Ising model on the triangular lattice, with J₁, J₂, J₃, J₅, J₆ and h

The infinite triangular lattice consists of the integer points (x, y), with metric R² = x² + xy + y². Each site has a spin σ = ±1, and H = Σ J σᵢσⱼ − Σ h σᵢ, counting each pair once, with couplings labelled by symmetry class.

class | R² | example | pairs per site
1 | 1 | (0,0) to (1,0) | 3
2 | 3 | (0,0) to (1,1) | 3
3 | 4 | (0,0) to (2,0) | 3
5 | 9 | (0,0) to (3,0) | 3
6 | 12 | (0,0) to (2,2) | 3

Bound the ground-state energy per site, E₀, for (J₁, J₂, J₃, J₅, J₆, h) = (20, 3, 5, 1, 2, 70), (5, 2, 1, −1, 1, 35), (8, 1, 2, −1, 1, 50), (20, 1, 2, −5, 1, 4) and (10, 3, −9, −10, 3, 1).

With spatial averages M = ⟨σ⟩ and C = ⟨σᵢσⱼ⟩, the energy per site is E = 3J₁C₁ + 3J₂C₂ + 3J₃C₃ + 3J₅C₅ + 3J₆C₆ − hM. An inequality that holds in every state of a small cluster can be averaged over all the cluster's symmetry images. That makes it a linear constraint on these moments in any configuration, periodic or not. Below, a, b, c, … are the values on a cluster's sites, in order, and brackets give the classes of their pairs. Each step adds a constraint that the last optimum violates, and minimizes E again. The steps were picked from a wider search, with the final certificate known.

For (20, 3, 5, 1, 2, 70), E = −70M + 60C₁ + 9C₂ + 15C₃ + 3C₅ + 6C₆. Term by term, E ≥ −163 at the moments (M, C₁, C₂, C₃, C₅, C₆) = (1, −1, −1, −1, −1, −1).
On the rhombus a (0,0), b (1,0), c (0,1), d (1,1) [ab, ac, bc, bd, cd in class 1; ad in 2], ⟨(a+b+c+d−1)²⟩ = 5 − 8M + 10C₁ + 2C₂ ≥ 1, as the sum is odd, so L₁ = 2 − 4M + 5C₁ + C₂ ≥ 0. It was −8 at the last optimum; now linear programming gives E ≥ −73 at (1, 1/5, 1, −1, −1, −1).
On the straight row a (0,0), b (1,1), c (2,2) [ab, bc in 2; ac in 6], (a−b+c)² ≥ 1 gives L₂ = 1 − 2C₂ + C₆ ≥ 0. It was −2; now E ≥ −70 at (1, 2/5, 0, −1, −1, −1).
On the centred triangle a (2,−2), b (−2,0), c (0,0), d (0,2) [ac, bc, cd in 3; ab, ad, bd in 6], ⟨(a+b+c+d−1)²⟩ = 5 − 8M + 6C₃ + 6C₆ ≥ 1, so L₃ = 2 − 4M + 3C₃ + 3C₆ ≥ 0. It was −8; now E ≥ −51 at (1, 1/5, 1, −1/3, −1, 1).
On the straight row a (−1,0), b (0,0), c (1,0), d (2,0) [ab, bc, cd in 1; ac, bd in 3; ad in 5], ⟨(a+b+c+d−1)²⟩ = 5 − 8M + 6C₁ + 4C₃ + 2C₅ ≥ 1, so L₄ = 2 − 4M + 3C₁ + 2C₃ + C₅ ≥ 0. It was −46/15; now E ≥ −923/23 at (1, 17/69, 53/69, 3/23, 1, 37/69).
On the centred hexagon a (1,0), b (2,0), c (0,1), d (1,1), e (2,1), f (0,2), g (1,2) [ab, ac, ad, bd, be, cd, cf, de, df, dg, eg, fg in 1; ae, af, bc, bg, cg, ef in 2; ag, bf, ce in 3], ⟨(a+b+c+2d+e+f+g−3)²⟩ = 19 − 48M + 36C₁ + 12C₂ + 6C₃ ≥ 1, so L₅ = 3 − 8M + 6C₁ + 2C₂ + C₃ ≥ 0. It was −128/69; now E ≥ −1265/37 at (5/37, −15/37, 21/37, −23/37, 1, 5/37).
On a (0,0), b (1,0), c (2,0), d (0,1), e (1,1), f (0,2) [ab, ad, bc, bd, be, ce, de, df, ef in 1; ae, bf, cd in 2; ac, af, cf in 3], ⟨(a+b+c+d+e+f−1)²⟩ = 7 − 12M + 18C₁ + 6C₂ + 6C₃ ≥ 1, so L₆ = 1 − 2M + 3C₁ + C₂ + C₃ ≥ 0. It was −20/37; now E ≥ −635/19 at (5/19, −5/19, 7/19, −1/19, −1/19, −5/19).
The certificate is E + 635/19 = (84/19)L₁ + (48/19)L₂ + (22/19)L₃ + 3L₄ + (78/19)L₅ + (27/19)L₆, in which no term is negative. From above, a search of periodic cells suggests σ = −1 only where 2x − 3y ≡ 0, 1, 2, 8, 9, 12, 13 mod 19 (19-site √19×√19 cell). Per cell 36 of 57, 18 of 57, 30 of 57, 30 of 57 and 36 of 57 pairs are antiparallel, which matches the optimum, so E₀ = −635/19.
Relative to the ordering energy (a uniformly random configuration’s energy minus this one’s), 635/19, the gap went 388%, 118%, 109%, 53%, 20%, 2.3%, 0, and dropping one constraint reopens it to 6.1% (L₁), 6.7% (L₂), 5.4% (L₃), 14% (L₄), 20% (L₅) or 2.3% (L₆). The simpler choice of σ = −1 only where x − y ≡ 0, 2 mod 5 (5-site cell) has moments (1/5, −1/3, 7/15, −1/15, −1/15, −1/15), so the certificate's nonzero terms are L₃ = 4/5 and L₅ = 4/15, and it lies (22/19)·(4/5) + (78/19)·(4/15) = 192/95 above the lower bound.

For (5, 2, 1, −1, 1, 35), E = −35M + 15C₁ + 6C₂ + 3C₃ − 3C₅ + 3C₆. With L₁ to L₆, E ≥ −27 at (1, 1, −1, 1, 1, −1/3).
On (0,0), (2,2) [in class 6], L₇ = ⟨(1−a)(1−b)⟩ = 1 − 2M + C₆ ≥ 0. It was −4/3; now E ≥ −23 at (1, 1, −1, 1, 1, 1).
On the regular hexagon a (1,0), b (2,0), c (0,1), d (2,1), e (0,2), f (1,2) [ab, ac, bd, ce, df, ef in 1; ad, ae, bc, bf, cf, de in 2; af, be, cd in 3], ⟨(a+b+c+d+e+f−3)²⟩ = 15 − 36M + 12C₁ + 12C₂ + 6C₃ ≥ 1, so L₈ = 7 − 18M + 6C₁ + 6C₂ + 3C₃ ≥ 0. It was −8; now E ≥ −21 at (1, 1/3, 1, 1, 1, 1).
On (0,0), (1,0) [in class 1], L₉ = ⟨(1−a)(1−b)⟩ = 1 − 2M + C₁ ≥ 0. It was −2/3; now E ≥ −163/9 at (5/9, 1/9, −1/9, 1, 1, 1/9).
On a (0,−1), b (−2,0), c (0,0), d (1,0), e (0,2) [ac, cd in 1; ab, ad, de in 2; bc, ce in 3; ae, bd in 5; be in 6], ⟨(a−b+c+d−e)²⟩ = 5 + 4C₁ − 2C₂ − 4C₃ − 4C₅ + 2C₆ ≥ 1, so L₁₀ = 2 + 2C₁ − C₂ − 2C₃ − 2C₅ + C₆ ≥ 0. It was −14/9, but (5/9, 1/9, 11/27, −1/27, 1, 1/9) still reaches −163/9.
On (−2,0), (1,0), (0,2) [bc in 2; ab in 5; ac in 6], (a−b+c)² ≥ 1 gives L₁₁ = 1 − C₂ − C₅ + C₆ ≥ 0. It was −8/27; now E ≥ −791/45 at (5/9, 1/9, 13/45, 1/5, 37/45, 1/9).
On a (2,−2), b (−2,0), c (1,0), d (0,2) [ac, cd in 2; bc in 5; ab, ad, bd in 6], ⟨(a+b−c+d−1)²⟩ = 5 − 4M − 4C₂ − 2C₅ + 6C₆ ≥ 1, so L₁₂ = 2 − 2M − 2C₂ − C₅ + 3C₆ ≥ 0. It was −8/45; now E ≥ −473/27 at (5/9, 1/9, 25/81, 13/81, 73/81, 17/81).
On the sites of L₅, ⟨(a+b+c+d+e+f+g−4)²⟩ = 23 − 56M + 24C₁ + 12C₂ + 6C₃ ≥ 1, so L₁₃ = 11 − 28M + 12C₁ + 6C₂ + 3C₃ ≥ 0. It was −8/9; now E ≥ −151/9 at (5/9, 7/27, 1/9, 7/27, 1, 1/9).
The certificate is E + 151/9 = (11/18)L₈ + (2/3)L₁₀ + (4/3)L₁₁ + (1/3)L₁₂ + (5/6)L₁₃. Take σ = −1 only at (0,0), (0,2), with periods (3,0), (0,3) (9-site 3×3 cell). Per cell 10 of 27, 12 of 27, 10 of 27, 0 of 27 and 12 of 27 pairs are antiparallel, which matches the optimum, so E₀ = −151/9.
Relative to the ordering energy, 151/9, the gap went 61%, 37%, 25%, 7.9%, 7.9%, 4.8%, 4.4%, 0, and dropping one constraint reopens it to 2.2% (L₈), 4.3% (L₁₀), 0.55% (L₁₁), 0.30% (L₁₂) or 4.4% (L₁₃). The simpler choice of σ = −1 only where y ≡ 0 mod 3 (3-site cell) has moments (1/3, 1/9, −1/3, 1/9, 1, −1/3), so the certificate's nonzero term is L₁₃ = 4/3, and it lies (5/6)·(4/3) = 10/9 above the lower bound.

For (8, 1, 2, −1, 1, 50), E = −50M + 24C₁ + 3C₂ + 6C₃ − 3C₅ + 3C₆. With L₁ to L₁₃, E ≥ −187/7 at (5/7, 3/7, 1, −5/7, 1, 1).
On (0,0), (2,0), (0,2) [all pairs in class 3], (a+b+c)² ≥ 1 gives L₁₄ = 1 + 3C₃ ≥ 0. It was −8/7; now E ≥ −26 at (1/2, 0, 2/3, −1/3, 1, 2/3).
On the sites of L₆, ⟨(a+b+c+d+e+f−3)²⟩ = 15 − 36M + 18C₁ + 6C₂ + 6C₃ ≥ 1, so L₁₅ = 7 − 18M + 9C₁ + 3C₂ + 3C₃ ≥ 0. It was −1; now E ≥ −25 at (1, 1, 1, −1/3, 1, 1).
On a (0,0), b (1,0), c (2,0), d (3,0), e (0,1), f (1,1), g (2,1), k (0,2) [ab, ae, bc, be, bf, cd, cf, cg, dg, ef, ek, fg, fk in 1; af, bg, bk, ce, df, gk in 2; ac, ak, bd, ck, eg in 3; ag, de, dk in a further class 4, with R² = 7; ad in 5], ⟨(2a+b+c−d+e+f+g+k−4)²⟩ = 27 − 56M + 22C₁ + 10C₂ + 10C₃ − 4C₅ ≥ 1, so L₁₆ = 13 − 28M + 11C₁ + 5C₂ + 5C₃ − 2C₅ ≥ 0. It was −8/3; now E ≥ −267/11 at (7/11, 3/11, 25/33, −1/11, 25/33, 17/33).
On a (1,−2), b (0,0), c (3,0), d (1,1), e (−1,2) [ab, bd, be, cd, de in 2; ad, bc in 5; ac, ae, ce in 6], ⟨(a−b+c−d+e)²⟩ = 5 − 6C₂ − 4C₅ + 6C₆ ≥ 1, so L₁₇ = 2 − 3C₂ − 2C₅ + 3C₆ ≥ 0. It was −8/33; now E ≥ −217/9 at (5/9, 1/9, 5/9, 1/9, 1, 5/9).
The certificate is E + 217/9 = (22/3)L₉ + (13/9)L₁₅ + (1/3)L₁₆ + L₁₇ + (1/3)(1 − C₅). Take σ = −1 only at (0,0), (1,1), with periods (3,0), (0,3) (9-site 3×3 cell). Per cell 12 of 27, 6 of 27, 12 of 27, 0 of 27 and 6 of 27 pairs are antiparallel, which matches the optimum, so E₀ = −217/9.
Relative to the ordering energy, 217/9, the gap went 11%, 7.8%, 3.7%, 0.67%, 0, and dropping one constraint reopens it to 6.7% (L₉), 4.3% (L₁₅), 3.7% (L₁₆) or 0.67% (L₁₇). For general couplings the multipliers are (2h − 3J₁ − 24J₂ − 3J₃ − 24J₆)/3 on L₉, (3J₂ − 3J₃ + 3J₆)/2 on L₁₀, (30J₁ − 12J₂ + 30J₃ − 12J₆ − 5h)/18 on L₁₅, (6J₂ + 6J₆ + h − 6J₁ − 6J₃)/6 on L₁₆, (J₃ + J₆ − J₂)/2 on L₁₇ and (6J₁ − 12J₂ + 12J₃ − 9J₅ − 18J₆ − h)/3 on (1 − C₅). Varying h alone, the proof holds for 48 ≤ h ≤ 51. Below 48 the structure is beaten by σ = −1 only where x − y ≡ 0 mod 3 (3-site √3×√3 cell), with moments (1/3, −1/3, 1, −1/3, 1, 1).

For (20, 1, 2, −5, 1, 4), E = −4M + 60C₁ + 3C₂ + 6C₃ − 15C₅ + 3C₆. With L₁ to L₁₇, E ≥ −64 at (−1, −1, 1/3, −1/3, 2/3, 1).
On (0,0), (1,0), (0,1) [all pairs in class 1], (a+b+c)² ≥ 1 gives L₁₈ = 1 + 3C₁ ≥ 0. It was −2; now E ≥ −121/3 at (−2/3, −1/3, −1, −1/3, 1, −1).
On (2,−2), (−2,0), (0,2) [all pairs in class 6], (a+b+c)² ≥ 1 gives L₁₉ = 1 + 3C₆ ≥ 0. It was −2; now E ≥ −115/3 at (−2/3, −1/3, −1, −1/3, 1, −1/3).
On (2,0), (0,1), (1,2) [all pairs in class 2], (a+b+c)² ≥ 1 gives L₂₀ = 1 + 3C₂ ≥ 0. It was −2; now E ≥ −113/3 at (−1/3, −1/3, −1/3, −1/3, 1, −1/3).
On a (0,0), b (1,0), c (2,0), d (3,0), e (0,1), f (1,1), g (2,1), k (0,2), l (1,2), m (2,2), add these lines, whose means follow the arrows:
  4ae + ab + bc + be + bf + cf + cg + dg + ef + ek + fg + fk + fl + gl + gm + kl + lm → 20C₁
  af + bg + bk + ce + cl + el + fm + gk → 8C₂
  ac + ak + bl + ck + cm + eg + km → 7C₃
  −4ad → −4C₅
  am → C₆
  al + bm + em − 3de → 0, in class 4
Over 2¹⁰ states the least sum is −8, so L₂₁ = 8 + 20C₁ + 8C₂ + 7C₃ − 4C₅ + C₆ ≥ 0. It was −8; now E ≥ −307/9 at (1/9, −1/3, 5/9, −1/3, 1, 5/9).
The certificate is E + 307/9 = 2L₆ + (8/27)L₁₄ + (23/27)L₁₇ + (406/27)L₁₈ + (4/9)L₂₁ + (311/27)(1 − C₅). Take σ = −1 only at (0,0), (2,0), (0,1), (1,2), with periods (3,0), (0,3) (9-site 3×3 cell). Per cell 18 of 27, 6 of 27, 18 of 27, 0 of 27 and 6 of 27 pairs are antiparallel, which matches the optimum, so E₀ = −307/9.
Relative to the ordering energy, 307/9, the gap went 88%, 18%, 12%, 10%, 0, and dropping one constraint reopens it to 1.3% (L₆), 1.5% (L₁₄), 36% (L₁₈) or 10% (L₂₁). Dropping just L₁₇ costs nothing. The simpler choice of σ = −1 only where x − y ≡ 0 mod 3 (3-site √3×√3 cell) has moments (1/3, −1/3, 1, −1/3, 1, 1), so the certificate's nonzero term is L₂₁ = 4, and it lies (4/9)·4 = 16/9 above the lower bound.

For (10, 3, −9, −10, 3, 1), E = −M + 30C₁ + 9C₂ − 27C₃ − 30C₅ + 9C₆. With L₁ to L₂₁, E ≥ −2315/54 at (5/54, −7/27, −1/3, 11/27, 1, 1).
On (0,0), (1,0), (3,0) [ab in 1; bc in 3; ac in 5], (a+b−c)² ≥ 1 gives L₂₂ = 1 + C₁ − C₃ − C₅ ≥ 0. It was −2/3; now E ≥ −109/3 at (2/9, −1/27, −1/3, −1/27, 1, −1/3).
On the sites of L₈, ⟨(a+b+c+d+e+f−1)²⟩ = 7 − 12M + 12C₁ + 12C₂ + 6C₃ ≥ 1, so L₂₃ = 1 − 2M + 2C₁ + 2C₂ + C₃ ≥ 0. It was −2/9; now E ≥ −326/9 at (1/9, −1/27, −1/3, −1/27, 1, −1/3).
The certificate is E + 326/9 = (161/54)L₁₉ + (68/27)L₂₀ + (1/18)L₂₁ + (251/9)L₂₂ + (1/2)L₂₃ + (17/9)(1 − C₅). Take σ = −1 only at (0,0), (2,0), (1,1), (2,1), with periods (3,0), (0,3) (9-site 3×3 cell). Per cell 14 of 27, 18 of 27, 14 of 27, 0 of 27 and 18 of 27 pairs are antiparallel, which matches the optimum, so E₀ = −326/9.
Relative to the ordering energy, 326/9, the gap went 18%, 0.31%, 0, and dropping one constraint reopens it to 14% (L₂₀), 1.2% (L₂₁), 18% (L₂₂) or 0.31% (L₂₃). Dropping just L₁₉ costs nothing. The simpler choice of σ = −1 only where y ≡ 0 mod 3 (3-site cell) has moments (1/3, 1/9, −1/3, 1/9, 1, −1/3), so the certificate's nonzero term is L₂₁ = 4, and it lies (1/18)·4 = 2/9 above the lower bound.

The searches whose results were kept took 0.3 s, with candidate clusters and inequalities already listed.